Effective mass along ∇z from the ground state's density, in a hexagonal lattice with space group P6₃

In the infinite continuum, H = −∇² + (∇²√ρ)/√ρ has ground state √ρ, where

ρ = 1 − 0.15 C₁ − 0.3 C₂ − 0.3 C₃
C₁ = [sin x − sin y − sin(x − y)] sin z
C₂ = [sin x − sin y − sin(x − y)] cos z
C₃ = [sin(2x − y) − sin(x − 2y) − sin(x + y)] cos z

The coordinates are the phases of the reciprocal basis vectors, in which ∇² = ∂x² + ∂x∂y + ∂y² + 1.5∂z². For small k along ∇z the lowest band is φ|k|². Bound φ = m/m*, which is also a mean-field condensate's superfluid fraction at this density.

Bounds are rounded outwards (lower ones down, upper ones up). Percentages come from the printed numbers.

For periodic u, the state √ρ exp(iκ(z + u)) has energy κ²J, where J = ⟨ρ|∇(z + u)|²⟩ is a mean over the cell. The best u is exact to order κ², so φ = min J/1.5. Subdividing the cell proves 0.11 ≤ ρ ≤ 1.89, so φ ≥ 0.11. By Cauchy–Schwarz, any conserved current also gives a lower bound. A uniform one gives φ ≥ 1/⟨1/ρ⟩ ≥ 0.77, and straight streamlines (Leggett) the mean of each line's harmonic mean, φ ≥ 0.81. At fixed z, ρ averages to 1, so no u(z) improves on φ ≤ 1.

Any u has a residual r = ∇·ρ∇(z + u), and correcting it would lower J by exactly ⟨r (−∇·ρ∇)⁻¹ r⟩. Replacing ρ there by its extremes puts the minimum between J − R/0.11 and J − R/1.89, where R = ⟨r (−∇²)⁻¹ r⟩. These 22 waves are needed, with −∇²f = tf:

wave | t | mean square
f₁ = [sin x − sin y − sin(x − y)] sin z | 2.5 | 3/4
f₂ = [sin x − sin y − sin(x − y)] cos z | 2.5 | 3/4
f₃ = [sin(2x − y) − sin(x − 2y) − sin(x + y)] sin z | 4.5 | 3/4
f₄ = cos x + cos y + cos(x − y) | 1 | 3/2
f₅ = cos(2x − y) + cos(x − 2y) + cos(x + y) | 3 | 3/2
f₆ = cos 2x + cos 2y + cos(2x − 2y) | 4 | 3/2
f₇ = cos 2z | 6 | 1/2
f₈ = sin 2z | 6 | 1/2
f₉ = cos(3x − y) + cos(2x − 3y) + cos(x + 2y) | 7 | 3/2
f₁₀ = cos(3x − 2y) + cos(2x + y) + cos(x − 3y) | 7 | 3/2
f₁₁ = [cos x + cos y + cos(x − y)] cos 2z | 7 | 3/4
f₁₂ = [cos x + cos y + cos(x − y)] sin 2z | 7 | 3/4
f₁₃ = [cos(2x − y) + cos(x − 2y) + cos(x + y)] cos 2z | 9 | 3/4
f₁₄ = [cos(2x − y) + cos(x − 2y) + cos(x + y)] sin 2z | 9 | 3/4
f₁₅ = [cos 2x + cos 2y + cos(2x − 2y)] cos 2z | 10 | 3/4
f₁₆ = [cos 2x + cos 2y + cos(2x − 2y)] sin 2z | 10 | 3/4
f₁₇ = [cos(3x − y) + cos(2x − 3y) + cos(x + 2y)] cos 2z | 13 | 3/4
f₁₈ = [cos(3x − y) + cos(2x − 3y) + cos(x + 2y)] sin 2z | 13 | 3/4
f₁₉ = [cos(3x − 2y) + cos(2x + y) + cos(x − 3y)] cos 2z | 13 | 3/4
f₂₀ = [cos(3x − 2y) + cos(2x + y) + cos(x − 3y)] sin 2z | 13 | 3/4
f₂₁ = [cos 3x + cos 3y + cos(3x − 3y)] sin 2z | 15 | 3/4
f₂₂ = [cos(4x − 2y) + cos(2x − 4y) + cos(2x + 2y)] sin 2z | 18 | 3/4

∇z·∇C₁ = 1.5 f₂, ∇z·∇C₂ = −1.5 f₁ and ∇z·∇C₃ = −1.5 f₃. So u = 0 has r = 0.45 f₁ − 0.225 f₂ + 0.45 f₃ and R = 0.45²×(3/4)/2.5 + 0.225²×(3/4)/2.5 + 0.45²×(3/4)/4.5 ≈ 0.1097, giving 0.335 ≤ φ ≤ 0.962, which gains nothing from below. Next vary u in f₁, f₂ and f₃.

−∇·(C₁∇f₁) = −(1/4) f₄ + (3/4) f₅ − (1/2) f₆ − (9/4) f₇ + (7/4) f₁₁ − (9/4) f₁₃ + (5/4) f₁₅
−∇·(C₂∇f₁) = (9/4) f₈ − (7/4) f₁₂ + (9/4) f₁₄ − (5/4) f₁₆
−∇·(C₃∇f₁) = −(11/8) f₁₈ + (11/8) f₂₀
−∇·(C₁∇f₂) = (9/4) f₈ − (7/4) f₁₂ + (9/4) f₁₄ − (5/4) f₁₆
−∇·(C₂∇f₂) = −(1/4) f₄ + (3/4) f₅ − (1/2) f₆ + (9/4) f₇ − (7/4) f₁₁ + (9/4) f₁₃ − (5/4) f₁₅
−∇·(C₃∇f₂) = −(5/8) f₉ + (5/8) f₁₀ − (11/8) f₁₇ + (11/8) f₁₉
−∇·(C₁∇f₃) = −(9/8) f₉ + (9/8) f₁₀ + (15/8) f₁₇ − (15/8) f₁₉
−∇·(C₂∇f₃) = −(15/8) f₁₈ + (15/8) f₂₀
−∇·(C₃∇f₃) = (9/4) f₈ − (9/4) f₁₄ + (15/4) f₂₁ − (9/4) f₂₂

With coefficients c₁, c₂ and c₃, J = 1.5 − 0.675 c₁ + 0.3375 c₂ − 0.675 c₃ + 1.875 c₁² + 1.875 c₂² + 3.375 c₃². Near its minimum, u = 0.18 f₁ − 0.09 f₂ + 0.1 f₃ has J ≈ 1.3903 and
r = −0.1215 f₇ + 0.158625 f₈ + 0.0945 f₁₁ − 0.070875 f₁₂ − 0.1215 f₁₃ + 0.023625 f₁₄ + 0.0675 f₁₅ − 0.050625 f₁₆ + 0.06525 f₁₇ − 0.1305 f₁₈ − 0.06525 f₁₉ + 0.1305 f₂₀ + 0.1125 f₂₁ − 0.0675 f₂₂.
Then R ≈ 0.00991 (its largest parts being 21% from f₈, 12% from f₁₃ and 12% from f₇), so 0.866 ≤ φ ≤ 0.924. The best u has the symmetry of ∇z·∇ρ, and all such waves up to a cutoff give:

symmetrized waves in u | J/1.5 ≤ | φ ≥ | φ ≤ | width/(1 − φ) | time
7 with t ≤ 4.5 | 0.927 | 0.866 | 0.924 | 70% | 0.9 ms
19 with t ≤ 8.5 | 0.924 | 0.887 | 0.922 | 43% | 1 ms
43 with t ≤ 15 | 0.9190 | 0.9118 | 0.9186 | 8.3% | 6 ms
100 with t ≤ 27 | 0.9181 | 0.9161 | 0.9180 | 2.3% | 7 ms
225 with t ≤ 49 | 0.91778 | 0.91744 | 0.91776 | 0.39% | 9 ms
494 with t ≤ 81 | 0.917709 | 0.917673 | 0.917707 | 0.041% | 37 ms

So 1.089672 ≤ m*/m ≤ 1.089713. Second order in ρ − 1 gives 1 − 0.1097/1.5, which is provably too high, by about 11% of 1 − φ. Along ∇x, φ lies in [0.9550, 0.9559], so that direction is lighter.

Changing the modulation gives:

ρ | second order | certified φ
1 − 0.075 C₁ − 0.15 C₂ − 0.15 C₃ | 0.9817 | [0.9812, 0.9813]
1 − 0.3 C₂ − 0.3 C₃ | 0.9370 | [0.9305, 0.9306]
1 − 0.15 C₁ − 0.3 C₃ | 0.9674 | [0.9655, 0.9656]
1 − 0.15 C₁ − 0.3 C₂ | 0.9494 | [0.9441, 0.9442]